Thermal correlation of the spin-½ Heisenberg model on the Lieb lattice with two types of bond at T = 10

The infinite Lieb lattice has sites A, B and C in each cell (x,y). With a bare letter meaning cell 0, the bonds of type 1 are the translates of A–B, A–B(−1,0) and A–C; those of type 2 are the translates of A–C(0,−1). Each site has Pauli matrices σ = (X, Y, Z), and H is the sum of σᵢ·σⱼ over bonds of type 1 and −(1/2) σᵢ·σⱼ over bonds of type 2. Bound ⟨Z₁Z₂⟩, where spin 1 is on A and spin 2 is on B, in any equilibrium state at temperature T = 10 that has all of H's symmetries.

Bounds are rounded outwards (lower ones down, upper ones up), unless marked "about". Gaps come from the printed numbers.

In equilibrium no local operator a can lower the free energy, which gives the energy–entropy balance ⟨a†[H,a]⟩/T ≥ ⟨a†a⟩ ln(⟨a†a⟩/⟨aa†⟩). The right side is convex, and so at least its tangent (1 + t)⟨a†a⟩ − c⟨aa†⟩ whenever c ≥ eᵗ.

Number the nearby sites 3 = B(−1,0), 4 = C, 5 = C(0,−1), 6 = A(1,0). Then [H, Z₁] = −2iY₁X₂ + 2iX₁Y₂ − 2iY₁X₃ + 2iX₁Y₃ − 2iY₁X₄ + 2iX₁Y₄ + iY₁X₅ − iX₁Y₅, and so on. Symmetry, with complex conjugation, reduces the averages needed below to m₁ = ⟨Z₁Z₂⟩, m₂ = ⟨Z₁Z₆⟩, m₃ = ⟨Z₁Z₄⟩, m₄ = ⟨Z₁Z₅⟩, m₅ = ⟨Z₂Z₃⟩, m₆ = ⟨Z₂Z₄⟩ and m₇ = ⟨Z₂Z₅⟩. Each inequality is scaled to whole numbers.

For a lower bound:
a = X₂ − X₁ − iY₁Z₂ + iZ₁Y₂ has ⟨a†a⟩ = 4 − 12m₁, ⟨aa†⟩ = 4 + 4m₁ and ⟨a†[H,a]⟩ = 16 − 72m₁ + 12m₂ − 12m₃ + 6m₄ + 12m₅ + 12m₆ − 6m₇, and with t = 1, c = 11/4 gives 23 + 139m₁ + 6m₂ − 6m₃ + 3m₄ + 6m₅ + 6m₆ − 3m₇ ≥ 0.
The positive operator (1 − X₁X₆)(1 − Y₁Y₆) gives 1 − 3m₂ ≥ 0.
The positive operator (1 − X₂X₄)(1 + X₁X₄) gives 1 − m₁ + m₃ − m₆ ≥ 0.
The positive operator (1 − X₂X₃)(1 − Y₂Y₃) gives 1 − 3m₅ ≥ 0.
Added with weights 1, 2, 5, 2, these make 32 + 134m₁ − m₃ + 3m₄ + m₆ − 3m₇ ≥ 0. As no m exceeds 1 in size, m₁ ≥ −20/67, about −0.299.

For an upper bound:
a = X₂ has ⟨a†a⟩ = 1, ⟨aa†⟩ = 1 and ⟨a†[H,a]⟩ = −8m₁, and with t = 0, c = 1 gives −m₁ ≥ 0.
So m₁ ≤ 0.

Imposing this for every a on k connected sites, at 12 equally spaced t up to ±0.6875, with stationarity and positive density matrices on k + 1 sites, is a semidefinite program. Gaps are relative to the size of a 14-site cluster's uncertified −0.11.
k | shapes of k sites | unknown averages | m₁ ≥ | m₁ ≤ | gap | time
1 | 3 | 3 | −1.000 | 0.003 | 912% | 0.2 s
2 | 3 | 9 | −0.206 | −0.068 | 125% | 0.3 s
3 | 6 | 54 | −0.137 | −0.084 | 48% | 3 s

At k = 3, the range is [−0.665, 0.334] without the balance inequalities, [−0.250, −0.083] with only the negative t, [−0.137, −0.071] with only the positive t, and [−0.137, −0.083] with four t up to ±0.5625. Leaving out stationarity changes neither end by as much as 0.001. At other temperatures, with the t spaced to suit, it is [−0.028, −0.024] at T = 40, [−0.059, −0.047] at T = 20, [−0.328, −0.125] at T = 5 and [−0.571, −0.142] at T = 5/2.